23 free fermions in a polyomino of 14 squares

· A B C D
E F G H I
J K L M ·
N · · · ·

A to N are unit squares. Spinless fermions fill the lowest 23 levels λₙ of the continuum −∇² in their union, which has hard walls. Bound each level and the total energy. How sharp is Yang's inequality?

Bounds are rounded outwards (lower ones down, upper ones up). Gaps and percentages come from the printed bounds.

With area 14, the Li–Yau bound on the sum is 2π×23²/14 ≥ 237.4. Cutting the region into rectangles, and freeing each side that isn't entirely wall, lowers every level. A rectangle's levels are π² times the sum of (half-waves/length)² along x and y:

piece | size | hard on | levels/π²
ABCFGHKLM | 3×3 | bottom, top | 0 + (1/3)² = 1/9; (1/3)² + (1/3)² = 2/9; 0 + (2/3)² = 4/9; (1/3)² + (2/3)² = 5/9; (2/3)² + (1/3)² = 5/9; (2/3)² + (2/3)² = 8/9; 0 + 1 = 1; (1/3)² + 1 = 10/9; 1 + (1/3)² = 10/9; (2/3)² + 1 = 13/9; 1 + (2/3)² = 13/9; 0 + (4/3)² = 16/9; (1/3)² + (4/3)² = 17/9; (4/3)² + (1/3)² = 17/9; 1 + 1 = 2; (2/3)² + (4/3)² = 20/9; (4/3)² + (2/3)² = 20/9; too high: 0 + (5/3)² = 25/9
DI | 1×2 | right, bottom, top | (1/2)² + (1/2)² = 1/2; (1/2)² + 1 = 5/4; too high: (1/2)² + (3/2)² = 5/2
EJN | 1×3 | left, bottom, top | (1/2)² + (1/3)² = 13/36; (1/2)² + (2/3)² = 25/36; (1/2)² + 1 = 5/4; (1/2)² + (4/3)² = 73/36; too high: (3/2)² + (1/3)² = 85/36

Hard partitions raise every level:

piece | size | levels/π²
ABCFGHKLM | 3×3 | (1/3)² + (1/3)² = 2/9; (1/3)² + (2/3)² = 5/9; (2/3)² + (1/3)² = 5/9; (2/3)² + (2/3)² = 8/9; (1/3)² + 1 = 10/9; 1 + (1/3)² = 10/9; (2/3)² + 1 = 13/9; 1 + (2/3)² = 13/9; (1/3)² + (4/3)² = 17/9; (4/3)² + (1/3)² = 17/9; 1 + 1 = 2; (2/3)² + (4/3)² = 20/9; (4/3)² + (2/3)² = 20/9; 1 + (4/3)² = 25/9; (4/3)² + 1 = 25/9; (1/3)² + (5/3)² = 26/9; (5/3)² + (1/3)² = 26/9; too high: (2/3)² + (5/3)² = 29/9
DI | 1×2 | 1 + (1/2)² = 5/4; 1 + 1 = 2; too high: 1 + (3/2)² = 13/4
EJN | 1×3 | 1 + (1/3)² = 10/9; 1 + (2/3)² = 13/9; 1 + 1 = 2; 1 + (4/3)² = 25/9; too high: 1 + (5/3)² = 34/9

Crouzeix–Raviart levels μₙ on triangles of diameter at most h give 1/λₙ ≤ 1/μₙ + (0.1893h)² (Liu). This proves λ₂₇ ≥ 30.8, which lets the Lehmann–Goerisch method turn 26 piecewise polynomial Ritz functions into lower bounds. Level by level, there are four lower bounds and two upper ones:

n | ≥ cut | ≥ enclosing 5×4 box | ≥ Liu | ≥ Lehmann | ≤ Ritz | ≤ partitioned
1 | 1.09 | 1.01 | 1.77 | 1.77961 | 1.77962 | 2.20
2 | 2.19 | 2.19 | 3.40 | 3.41947 | 3.41949 | 5.49
3 | 3.56 | 2.86 | 5.14 | 5.16332 | 5.16334 | 5.49
4 | 4.38 | 4.04 | 5.32 | 5.34371 | 5.34372 | 8.78
5 | 4.93 | 4.16 | 7.52 | 7.55080 | 7.55081 | 10.97
6 | 5.48 | 5.94 | 8.40 | 8.45041 | 8.45043 | 10.97
7 | 5.48 | 6.02 | 10.05 | 10.11897 | 10.11899 | 10.97
8 | 6.85 | 6.93 | 10.81 | 10.87813 | 10.87815 | 12.34
9 | 8.77 | 7.13 | 11.25 | 11.32480 | 11.32482 | 14.26
10 | 9.86 | 8.78 | 12.53 | 12.61531 | 12.61533 | 14.26
11 | 10.96 | 9.10 | 13.81 | 13.89271 | 13.89273 | 14.26
12 | 10.96 | 10.26 | 14.51 | 14.59391 | 14.59393 | 18.65
13 | 12.33 | 10.48 | 16.01 | 16.13948 | 16.13952 | 18.65
14 | 12.33 | 11.44 | 17.06 | 17.18509 | 17.18511 | 19.74
15 | 14.25 | 11.86 | 18.31 | 18.47043 | 18.47045 | 19.74
16 | 14.25 | 12.33 | 19.07 | 19.23381 | 19.23385 | 19.74
17 | 17.54 | 13.42 | 19.60 | 19.73920 | 19.73921 | 21.94
18 | 18.64 | 14.82 | 20.68 | 20.89764 | 20.89772 | 21.94
19 | 18.64 | 15.42 | 22.77 | 23.03104 | 23.03117 | 27.42
20 | 19.73 | 15.81 | 23.23 | 23.49513 | 23.49528 | 27.42
21 | 20.01 | 16.18 | 23.85 | 24.06543 | 24.06571 | 27.42
22 | 21.93 | 16.67 | 25.16 | 25.45291 | 25.45322 | 28.52
23 | 21.93 | 17.00 | 25.75 | 26.03697 | 26.03737 | 28.52

Below, bracketing sums the cut and partitioned columns, and the finer Liu row and the last row sum theirs. The other rows are separate runs. Rows with a polynomial degree use Lehmann–Goerisch and Ritz, on meshes that are plain or graded towards the re-entrant corners. Liu's totals are compared with the last upper bound.

method | size | total ≥ | total ≤ | gap/upper | time
bracketing | 3 and 3 pieces | 266 | 390 | 32% | –
Liu, h = 0.35 | 636 edges | 301.6 | – | 11% | 60 ms
Liu, h = 0.088 | 10608 edges | 336.0 | – | 0.85% | 1.5 s
degree 2 | 189 functions | no bound, as Ritz value 26 is 31.45 | 351.2 | – | 10 ms
degree 3 | 451 functions | 336.6 | 339.6 | 0.88% | 50 ms
degree 3, graded | 757 functions | 337.7 | 339.3 | 0.47% | 60 ms
degree 5, graded | 3051 functions | 338.8782 | 338.8800 | 0.00053% | 0.2 s

In the plane, Yang's second inequality limits each level to three times the mean of those before it. For n = 2 to 23, the Ritz values make that at most 5.34, 7.80, 10.4, 11.8, 14.0, 15.9, 18.0, 19.8, 21.4, 23.0, 24.7, 26.3, 28.0, 29.7, 31.4, 33.1, 34.6, 36.2, 37.9, 39.5, 41.1, 42.7. It comes closest at n = 3, where Lehmann's bound is 66% of the limit.